The curvature of the energy in N for the spin-1 XXZ model on an octahedron

The bonds ⟨ij⟩ are 1–2, 1–3, 1–4, 1–5, 2–3, 2–4, 2–6, 3–5, 3–6, 4–5, 4–6, 5–6. H = Σ J [Δ SᵢᶻSⱼᶻ − SᵢˣSⱼˣ − SᵢʸSⱼʸ], in the sector whose total Sᶻ is N below its maximum. With E(N) the lowest eigenvalue, is G = E(N + 1) + E(N − 1) − 2E(N) positive?
  (a) N = 3; J = 2; Δ = 4
  (b) N = 3; J = 2; Δ = 1

Bounds are rounded outwards (lower ones down, upper ones up). Percentages come from the rounded numbers as printed.

(a) Take N = 2. Label each site by its number m of steps down from Sᶻ = 1, and write each coefficient as ψ times the root of the product of the binomial coefficients C(2, m). No off-diagonal element is positive, so by Perron–Frobenius some ground state is nonnegative and has every symmetry. Up to the site permutations (1 2 3 6 5 4), (1 6) and (1 2 6 5), the amplitudes (with their weights) are ψ₁ on 200000 (6), ψ₂ on 110000 (48), ψ₃ on 100001 (12). The weight w counts the configurations that share an amplitude, times that product. H is symmetric for the squared norm Σ wψ², and ⟨H⟩ = Σ wψ(Hψ)/Σ wψ². On the amplitudes, H acts as
  (Hψ)₁ = 32ψ₁ − 16ψ₂
  (Hψ)₂ = −2ψ₁ + 32ψ₂ − 4ψ₃
  (Hψ)₃ = −16ψ₂ + 32ψ₃
For any positive ψ, the lowest level is a weighted average of the entry-by-entry ratios Hψ/ψ, as the overlap of ψ with that nonnegative ground state shows. So the least ratio is a lower bound (Barta), while ⟨H⟩ is an upper bound. ψ = (31, 19, 31) gives Hψ = (688, 422, 688), with ratios of about 22.19, 22.21, 22.19. The least gives E(2) ≥ 688/31 ≥ 22.1935, and ⟨H⟩ = (127968 + 384864 + 255936)/(5766 + 17328 + 11532) ≤ 22.2021.

Take N = 3. The amplitudes (with their weights) are ψ₁ on 210000 (48), ψ₂ on 200001 (12), ψ₃ on 111000 (64), ψ₄ on 110010 (96). Now
  (Hψ)₁ = 10ψ₁ − 2ψ₂ − 8ψ₃ − 4ψ₄
  (Hψ)₂ = −8ψ₁ − 16ψ₄
  (Hψ)₃ = −6ψ₁ + 24ψ₃ − 12ψ₄
  (Hψ)₄ = −2ψ₁ − 2ψ₂ − 8ψ₃ + 8ψ₄
ψ = (5, 19, 3, 5) gives Hψ = (−32, −120, −18, −32), with ratios of about −6.4, −6.32, −6, −6.4. The least gives E(3) ≥ −32/5 = −6.4, and ⟨H⟩ = (−7680 − 27360 − 3456 − 15360)/(1200 + 4332 + 576 + 2400) = −4488/709 ≤ −6.3300.

Take N = 4. The amplitudes (with their weights) are ψ₁ on 220000 (12), ψ₂ on 211000 (96), ψ₃ on 210010 (48), ψ₄ on 210001 (96), ψ₅ on 200002 (3), ψ₆ on 111100 (192), ψ₇ on 110011 (48). Now
  (Hψ)₁ = −16ψ₂ − 8ψ₄
  (Hψ)₂ = −2ψ₁ + 4ψ₂ − 4ψ₃ − 4ψ₄ − 8ψ₆
  (Hψ)₃ = −8ψ₂ − 8ψ₄ − 8ψ₆
  (Hψ)₄ = −ψ₁ − 4ψ₂ − 4ψ₃ − 12ψ₄ − ψ₅ − 8ψ₆ − 4ψ₇
  (Hψ)₅ = −32ψ₄ − 32ψ₅
  (Hψ)₆ = −4ψ₂ − 2ψ₃ − 4ψ₄ − 4ψ₇
  (Hψ)₇ = −8ψ₄ − 16ψ₆
ψ = (2, 1, 2, 3, 37, 1, 2) gives Hψ = (−40, −28, −40, −103, −1280, −28, −40), with ratios of about −20, −28, −20, −34.33, −34.59, −28, −20. The least gives E(4) ≥ −1280/37 ≥ −34.5946, and ⟨H⟩ = (−960 − 2688 − 3840 − 29664 − 142080 − 5376 − 3840)/(48 + 96 + 192 + 864 + 4107 + 192 + 192) ≤ −33.1133.

Hence G ≥ −34.5946 + 22.1935 − 2·(−6.33) = 0.2589 and G ≤ −33.1133 + 22.2021 − 2·(−6.4) = 1.8888, a range of 175% of the uncertified numerical value 0.931. So G > 0, and at any chemical potential μ strictly between −28.5235 and −28.2646, E − μN is lower at N = 3 than at 2 or 4.

(b) Take N = 2. Up to the site permutations (1 2 3 6 5 4), (1 6) and (1 2 6 5), the amplitudes (with their weights) are ψ₁ on 200000 (6), ψ₂ on 110000 (48), ψ₃ on 100001 (12). Now
  (Hψ)₁ = 8ψ₁ − 16ψ₂
  (Hψ)₂ = −2ψ₁ + 2ψ₂ − 4ψ₃
  (Hψ)₃ = −16ψ₂ + 8ψ₃
ψ = (29, 24, 29) gives Hψ = (−152, −126, −152), with ratios of about −5.24, −5.25, −5.24. The least gives E(2) ≥ −21/4 = −5.25, and ⟨H⟩ = (−26448 − 145152 − 52896)/(5046 + 27648 + 10092) ≤ −5.2469.

Take N = 3. The amplitudes (with their weights) are ψ₁ on 210000 (48), ψ₂ on 200001 (12), ψ₃ on 111000 (64), ψ₄ on 110010 (96). Now
  (Hψ)₁ = −2ψ₁ − 2ψ₂ − 8ψ₃ − 4ψ₄
  (Hψ)₂ = −8ψ₁ − 16ψ₄
  (Hψ)₃ = −6ψ₁ + 6ψ₃ − 12ψ₄
  (Hψ)₄ = −2ψ₁ − 2ψ₂ − 8ψ₃ − 4ψ₄
ψ = (24, 37, 20, 24) gives Hψ = (−378, −576, −312, −378), with ratios of about −15.75, −15.57, −15.6, −15.75. The least gives E(3) ≥ −63/4 = −15.75, and ⟨H⟩ = (−435456 − 255744 − 399360 − 870912)/(27648 + 16428 + 25600 + 55296) ≤ −15.6952.

Take N = 4. The amplitudes (with their weights) are ψ₁ on 220000 (12), ψ₂ on 211000 (96), ψ₃ on 210010 (48), ψ₄ on 210001 (96), ψ₅ on 200002 (3), ψ₆ on 111100 (192), ψ₇ on 110011 (48). Now
  (Hψ)₁ = −16ψ₂ − 8ψ₄
  (Hψ)₂ = −2ψ₁ − 2ψ₂ − 4ψ₃ − 4ψ₄ − 8ψ₆
  (Hψ)₃ = −8ψ₂ − 8ψ₄ − 8ψ₆
  (Hψ)₄ = −ψ₁ − 4ψ₂ − 4ψ₃ − 6ψ₄ − ψ₅ − 8ψ₆ − 4ψ₇
  (Hψ)₅ = −32ψ₄ − 8ψ₅
  (Hψ)₆ = −4ψ₂ − 2ψ₃ − 4ψ₄ − 6ψ₆ − 4ψ₇
  (Hψ)₇ = −8ψ₄ − 16ψ₆
ψ = (12, 10, 12, 15, 32, 10, 12) gives Hψ = (−280, −232, −280, −350, −736, −232, −280), with ratios of about −23.33, −23.2, −23.33, −23.33, −23, −23.2, −23.33. The least gives E(4) ≥ −70/3 ≥ −23.3334, and ⟨H⟩ = (−40320 − 222720 − 161280 − 504000 − 70656 − 445440 − 161280)/(1728 + 9600 + 6912 + 21600 + 3072 + 19200 + 6912) ≤ −23.2628.

Hence G ≥ −23.3334 − 5.25 − 2·(−15.6952) = 2.807 and G ≤ −23.2628 − 5.2469 − 2·(−15.75) = 2.9903, a range of 6.4% of the numerical value 2.881. So G > 0, and at any chemical potential μ strictly between −10.4452 and −7.6382, E − μN is lower at N = 3 than at 2 or 4.